Relaxation rate of a birth–death process with cooperatively repressed production

A count n = 0, 1, 2, … rises by one at rate b(n) = 100/(n² + 16) (cooperatively repressed production) and falls by one at rate d(n) = 0.1n(n − 1) + 8n²/(n² + 16) (pairwise competition + sigmoidal predation). Bound the generator's gap Δ, with no cut-off on n.

Bounds are rounded outwards (lower ones down, upper ones up), and the constant B in Hardy's inequality is rounded up. Percentages come from the printed bounds.

For any observable f, the differences f(n+1) − f(n) decay under a tridiagonal matrix whose row n is −d(n), a(n) = b(n) + d(n+1), −b(n+1). Constants drop out, so its lowest level is Δ. A positive trial vector with successive ratios v(n) gives Chen's Barta-type bound Δ ≥ inf κ(n), κ = a(n) − d(n)/v(n−1) − b(n+1)v(n).
With v = 1, κ = (n⁵ + 2n⁴ + 33n³ + 32n² + 2552n + 1140)/[5(n² + 2n + 17)(n² + 16)], and runs 57/68, 188/85, 2.68, 2.595, 2.36, 2.18, …. Its least value is at n = 0, so Δ ≥ 57/68.

From π(n+1)/π(n) = b(n)/d(n+1), the equilibrium π runs 0.0051, 0.067, 0.22, 0.32, 0.24, 0.11, 0.032, 0.0059, …, with median 3. Hardy's inequality gives Δ ≥ 1/(4B), where B is the largest product of a tail's probability and the resistance Σ1/(πb) between it and the median. From the unrounded π, the largest on each side are 0.2923 × 0.9095 for n ≤ 2 and 0.1487 × 2.108 for n ≥ 5. So Δ ≥ 1/(4 × 0.314) ≥ 0.796.

To force κ ≥ x, take p(n) = b(n+1)v(n) from the pivots p(n) = a(n) − x − b(n)d(n)/p(n−1). Long values of b, d and a are shown to five digits, but used unrounded:
n | b | d | a | p at x = 2.46, rounded down | at 2.47, up
0 | 6.25 | 0 | 457/68 | 4.26 | 4.251
1 | 100/17 | 8/17 | 653/85 | 4.572 | 4.562
2 | 5 | 1.8 | 8.48 | 4.051 | 4.038
3 | 4 | 3.48 | 9.2 | 3.303 | 3.283
4 | 3.125 | 5.2 | 3281/328 | 2.623 | 2.584
5 | 100/41 | 282/41 | 5851/533 | 2.121 | 2.016
6 | 25/13 | 111/13 | 158/13 | 1.952 | 1.539
7 | 20/13 | 133/13 | 176/13 | – | 0.8413
8 | 1.25 | 12 | 15.130 | – | −5.169
As p(6) ≥ (5/4)b(7), continue with v = 5/4. Then κ(7 + j) − 2.46 ≥ (j⁶ + 53j⁵ + 1128j⁴ + 12717j³ + 77811j² + 253460j + 346150)/[50(j² + 14j + 65)(j² + 16j + 80)] ≥ 0, so Δ ≥ 2.46. The pivot −5.169 shows that a finite block has a level at or below 2.47, so Δ ≤ 2.47.

The same two tests, with x optimized:
pivots kept | tail v | Δ ≥ | Δ ≤ | width over the best upper bound | seconds
1 | 1 | 0.838 | 6.73 | 239% | 0.2
3 | 21/20 | 2.36 | 4.35 | 81% | 0.2
4 | 21/20 | 2.406 | 3.43 | 41% | 0.2
6 | 11/10 | 2.4610 | 2.59 | 5.2% | 0.2
7 | 21/20 | 2.46786 | 2.494 | 1.1% | 0.2
9 | 21/20 | 2.46797 | 2.46835 | 0.015% | 0.2
10 | 51/50 | 2.46798 | 2.46802 | 0.0016% | 0.2

So 2.46798 ≤ Δ ≤ 2.46802, a width of 0.0016% of the upper bound. Hardy reaches 32% of that bound, and v = 1 reaches 34%. The test function n has ⟨b⟩/Var n ≈ 3.89/1.57, about 1.00 times that bound (uncertified).